Ground-state energy in 16 dimensions of matter with the exponential repulsion exp(−15r)

Identical classical particles lie in 16 dimensions at mean density 1, with the pair energy v(r) = exp(−15r). Bound e₀, the infimum of the energy per particle e over all periodic configurations, with any cell and any number of particles in it.

Bounds are rounded outwards (lower ones down, upper ones up). Gaps come from the printed bounds.

The potential is a mixture of Gaussians, v = ∫ exp(−τr²) dμ with dμ = 7.5 exp(−56.25/τ) dτ/√(πτ³). Each is positive and has a positive transform, so it contributes at least the larger of 0 and [(π/τ)⁸ − 1]/2. So split v at τ = π into the narrow part s and the wide part w, with ŵ(k) = ∫₀^π (π/τ)⁸ exp(−π²k²/τ) dμ. Poisson summation gives
e = b + ½ Σ n s(r) + ½ Σ m ŵ(k),
where n is the mean number of partners at distance r, m ≥ 0 is the Bragg intensity at |k| > 0 (1 for each reciprocal vector of a lattice), and transforms use exp(−2πik·x). Both sums are nonnegative, as in Onsager's argument, so e₀ ≥ b = [ŵ(0) − w(0)]/2 ≈ (0.0000000036447 − 0.0000000021754)/2, which rounds down to 0.000000000734.

Crystals, with both sums taken over all shells and their tails bounded:
crystal | first two r (n) | ½ Σ n s | first two k (m) | ½ Σ m ŵ | e, at most
Barnes–Wall | 1.682 (4320), 2.06 (61440) | 0.00000002374 | 1.682 (4320), 2.06 (61440) | 0.00000000070 | 0.00000002518
D₁₆⁺ | 1.414 (480), 2 (61920) | 0.00000014802 | 1.414 (480), 2 (61920) | 0.00000000124 | 0.00000015000
D₁₆ | 1.354 (480), 1.915 (29152) | 0.000000363435 | 1.044 (32), 1.477 (480) | 0.000000002270 | 0.00000036644
D₁₆* | 1.044 (32), 1.477 (480) | 0.000002578913 | 1.354 (480), 1.915 (29152) | 0.000000002094 | 0.00000258175
ℤ¹⁶ | 1 (32), 1.414 (480) | 0.00000505051 | 1 (32), 1.414 (480) | 0.00000000349 | 0.00000505474

The sums can't both be small. For any radial Schwartz function g, Σ n g(r) − Σ m ĝ(k) = ĝ(0) − g(0), so g ≤ s and ĝ ≥ −ŵ give Cohn and Kumar's bound e₀ ≥ b + [ĝ(0) − g(0)]/2. One shell, the same in r and k, satisfies this identity for every cubic in x = πr² times e⁻ˣ if x² − 15x + 45 = 0 and n = m = eˣ/((1/4)x − 1). The larger root is x = 10.85, so r = 1.8588 and n = 30199. A cubic can thus gain at most (30199/2)(6.944×10⁻¹³ + 3.582×10⁻¹⁴), which rounds up to 1.11×10⁻⁸. With x = πr² and y = πk², the transform takes x, x², x³ times e⁻ˣ to 8 − y, 72 − 18y + y², 720 − 270y + 30y² − y³ times e⁻ʸ. So
g = (1.42×10⁻⁸ + (1.72×10⁻⁹)x + (1.1×10⁻⁹)x² − (9.92×10⁻¹¹)x³) e⁻ˣ has
ĝ = (3.5736×10⁻⁸ + (5.264×10⁻⁹)y − (1.876×10⁻⁹)y² + (9.92×10⁻¹¹)y³) e⁻ʸ.
Interval arithmetic proves both inequalities for this pair, which gains 1.0768×10⁻⁸: e₀ ≥ 0.000000011.

Optimized polynomials, verified in the same way. Gaps are relative to the upper bound. The shells (uncertified) are the first with a weight over 0.001 in the relaxed optimum, the cheapest n, m ≥ 0 that obey Poisson's formula to that degree. No configuration need have them.
degree | r (n) | k (m) | lower bound | gap | seconds
3 | 1.859 (3.02×10⁴) | 1.859 (3.02×10⁴) | 0.0000000117 | 54% | 0.07
7 | 1.778 (1.29×10⁴), 2.381 (1.06×10⁶) | 1.778 (1.29×10⁴), 2.38 (1.06×10⁶) | 0.00000001705 | 32% | 0.09
11 | 1.753 (9825), 2.288 (4.75×10⁵) | 1.753 (9825), 2.288 (4.75×10⁵) | 0.00000001900 | 25% | 0.1
19 | 1.741 (8620), 2.243 (3.16×10⁵) | 1.741 (8620), 2.243 (3.16×10⁵) | 0.00000001993 | 21% | 0.2
31 | 1.739 (8437), 2.235 (292674) | 1.739 (8437), 2.235 (292674) | 0.00000002001 | 21% | 0.3
So 0.00000002001 ≤ e₀ ≤ 0.00000002518.

On the Barnes–Wall crystal, the slack n (s − g)/2 or m (ŵ + ĝ)/2 of the last g is shared as 25.7% at r = 1.682, 28.6% at r = 2.06, 7.1% at r = 2.378, 9.7% at k = 1.682, 19.6% at k = 2.06, 6.0% at k = 2.378 and 3.3% farther out.

With the g of degree 31, Σ n (s − g) is at most twice the gap of 5.17×10⁻⁹ in any configuration at least as good as the best crystal here. For r ≤ 1.4, s − g ≥ 5.3×10⁻¹⁰, so a particle averages at most 20 partners there, where an ideal gas has 51.